Building a superpotential for a sum of inverse powers in two dimensions, one function at a time

In the continuum in two dimensions, H = −∇² + V(r) (ħ = 1, mass ½), with V(r) = −6/r + 6/r⁴. Bound the lowest level E with m = 0 and with |m| = 2 by factorizing H. Errors are relative to the binding energy.

Bounds are rounded outwards (lower ones down, upper ones up). Errors come from the printed numbers, unless stated otherwise.

For m = 0 and any φ(r), let A = d/dr − 1/(2r) + φ. On reduced radial functions H = A†A + L, where L = V + φ′ + φ/r − φ², so E ≥ inf L (Barta), as A†A ≥ 0. If the solution of Au = 0 has a finite norm and energy, it gives the upper bound ⟨L⟩. Maximizing inf L is a convex problem. Of 28 candidate terms, each step adds the one that does best and can be rounded and proved in interval arithmetic, with near ties going to the shorter formula. A few of the others, picked by rank, are compared with it, using unrounded and uncertified optima. The tables give each step's bounds, L at a few radii, and the time to round and prove the lower bound. Errors are measured from the middle of the node count's interval.

1. Alone, e^(−2r) leaves an error of 37%. Using r e^(−0.01r²) instead would make it 1.2 times as large, and using r/(100 + r²) instead would make it 1.2 times as large. With φ = −14e^(−2r), L = 6/r⁴ − 6/r − 14e^(−2r)/r + 28e^(−2r) − 196e^(−4r) ≥ −2.38, tightest at r ≈ 1.6.
2. Adding r/(100 + r²) removes 85% of the error. That gain would be 99.7% as large with r e^(−0.01r²), 71% with 1/(10 + r) and 51% with 1/r². With φ = −17.5e^(−2r) + 22.3r/(100 + r²), L = 6/r⁴ − 6/r + 44.6/(100 + r²) − 541.89r²/(100 + r²)² − 17.5e^(−2r)/r + 35e^(−2r) + 780.5r e^(−2r)/(100 + r²) − 306.25e^(−4r) ≥ −1.829, tightest at r ≈ 0.96 and 2.6.
3. Adding r e^(−0.25r²) removes 50% of the error. That gain would be 82% as large with r e^(−2r), 61% with r/(0.25 + r²) and 50% with r/√(0.25 + r²). With φ = −16e^(−2r) + 22.4r/(100 + r²) − 0.126r e^(−0.25r²), φ′ = 32e^(−2r) − 22.4(10 + r)(r − 10)/(100 + r²)² + 0.063(r² − 2)e^(−0.25r²) and L ≥ −1.781, tightest at r ≈ 1.1, 2.2 and 8.2.
4. Adding a constant removes 56% of the error. That gain would be 101% as large with r/√(0.25 + r²) (a longer formula, which leaves nearly the same error). With φ = −16.4e^(−2r) + 15r/(100 + r²) − 0.317r e^(−0.25r²) + 0.297, φ′ = 32.8e^(−2r) − 15(10 + r)(r − 10)/(100 + r²)² + 0.1585(r² − 2)e^(−0.25r²) and L ≥ −1.754, tightest at r ≈ 1.2, 2.2 and 3.8.
5. Adding r e^(−4r²) removes 63% of the error. That gain would be 95% as large with r/√(0.25 + r²). With φ = −16.8e^(−2r) + 16r/(100 + r²) − 0.308r e^(−0.25r²) + 0.257 − 6.5r e^(−4r²), φ′ = 33.6e^(−2r) − 16(10 + r)(r − 10)/(100 + r²)² + 0.154(r² − 2)e^(−0.25r²) + (52r² − 6.5)e^(−4r²) and L ≥ −1.7405, tightest at r ≈ 0.88, 2.1 and 3.9.

A validated node count gives −1.73264 < E < −1.73263.
step | lower | error | upper | error | L(1) | L(1.7) | L(2.5) | L(3.5) | L(6) | time
1 | −2.38 | 37% | u ∉ L² | – | −1.70 | −2.37 | −2.10 | −1.65 | −1.00 | 20 ms
2 | −1.829 | 5.6% | ∞ | – | −1.807 | −1.612 | −1.828 | −1.755 | −1.722 | 70 ms
3 | −1.781 | 2.8% | ∞ | – | −1.711 | −1.740 | −1.772 | −1.709 | −1.729 | 0.2 s
4 | −1.754 | 1.2% | ∞ | – | −1.644 | −1.735 | −1.750 | −1.752 | −1.701 | 0.2 s
5 | −1.7405 | 0.45% | ∞ | – | −1.7169 | −1.7340 | −1.7352 | −1.7375 | −1.7052 | 0.2 s

Refitting without one term multiplies the final unrounded error by 87 (e^(−2r)), 2.4 (r/(100 + r²)), 8.6 (r e^(−0.25r²)), 4.5 (a constant) and 2.7 (r e^(−4r²)). At step 5 the dual optimum (uncertified), the lowest-energy distribution that these terms can't rule out, puts probabilities 0.015, 0.055, 0.614 and 0.316 at r ≈ 0.887, 1.30, 2.11 and 3.94. Its ⟨r⟩ ≈ 2.63 and ⟨V⟩ ≈ −2.13 compare with the true 2.63 and −2.13.

For |m| = 2, L = V + φ′ + 5φ/r − φ².

1. Alone, r/√(4 + r²) leaves an error of 4.9%. Using r e^(−0.2r) instead would make it 1.1 times as large, and using r/(25 + r²) instead would make it 1.3 times as large. With φ = 1.05r/√(4 + r²), L = 6/r⁴ − 6/r + 6.3/√(4 + r²) − 1.1025r²/(4 + r²) − 1.05r²/(4 + r²)^(3/2) ≥ −1.152, tightest at r ≈ 2.4. Here u = r^(5/2) exp(−1.05√(4 + r²)).
2. Adding r e^(−r²) removes 22% of the error. That gain would be 93% as large with 1/r². With φ = 1.04r/√(4 + r²) − 2r e^(−r²), L = 6/r⁴ − 6/r + 6.24/√(4 + r²) − 1.0816r²/(4 + r²) − 1.04r²/(4 + r²)^(3/2) − 12e^(−r²) + 4r²e^(−r²) + 4.16r²e^(−r²)/√(4 + r²) − 4r²e^(−2r²) ≥ −1.14, tightest at r ≈ 3.0. Here u = r^(5/2) exp(−1.04√(4 + r²) − e^(−r²)).
3. Adding e^(−r) removes 67% of the error. That gain would be 94% as large with 1/r². With φ = 1.026r/√(4 + r²) − 0.9r e^(−r²) − 0.7e^(−r), φ′ = 4.104/(4 + r²)^(3/2) + 0.9(2r² − 1)e^(−r²) + 0.7e^(−r) and L ≥ −1.112, tightest at r ≈ 2.5 and 6.2.

A validated node count gives −1.09834 < E < −1.09833.
step | lower | error | upper | error | L(1) | L(2.3) | L(3.4) | L(4.8) | L(8) | time
1 | −1.152 | 4.9% | −1.023 | 6.9% | 2.503 | −1.151 | −1.140 | −1.139 | −1.142 | 40 ms
2 | −1.14 | 3.8% | −1.086 | 1.1% | −0.319 | −1.075 | −1.137 | −1.131 | −1.129 | 80 ms
3 | −1.112 | 1.2% | −1.0889 | 0.86% | 0.290 | −1.109 | −1.105 | −1.109 | −1.109 | 0.1 s

At step 3 the dual optimum (uncertified), the lowest-energy distribution that these terms can't rule out, puts probabilities 0.056, 0.584 and 0.360 at r ≈ 1.43, 2.57 and 6.15. Its ⟨r⟩ ≈ 3.79 and ⟨V⟩ ≈ −1.79 compare with the true 3.55 and −1.77.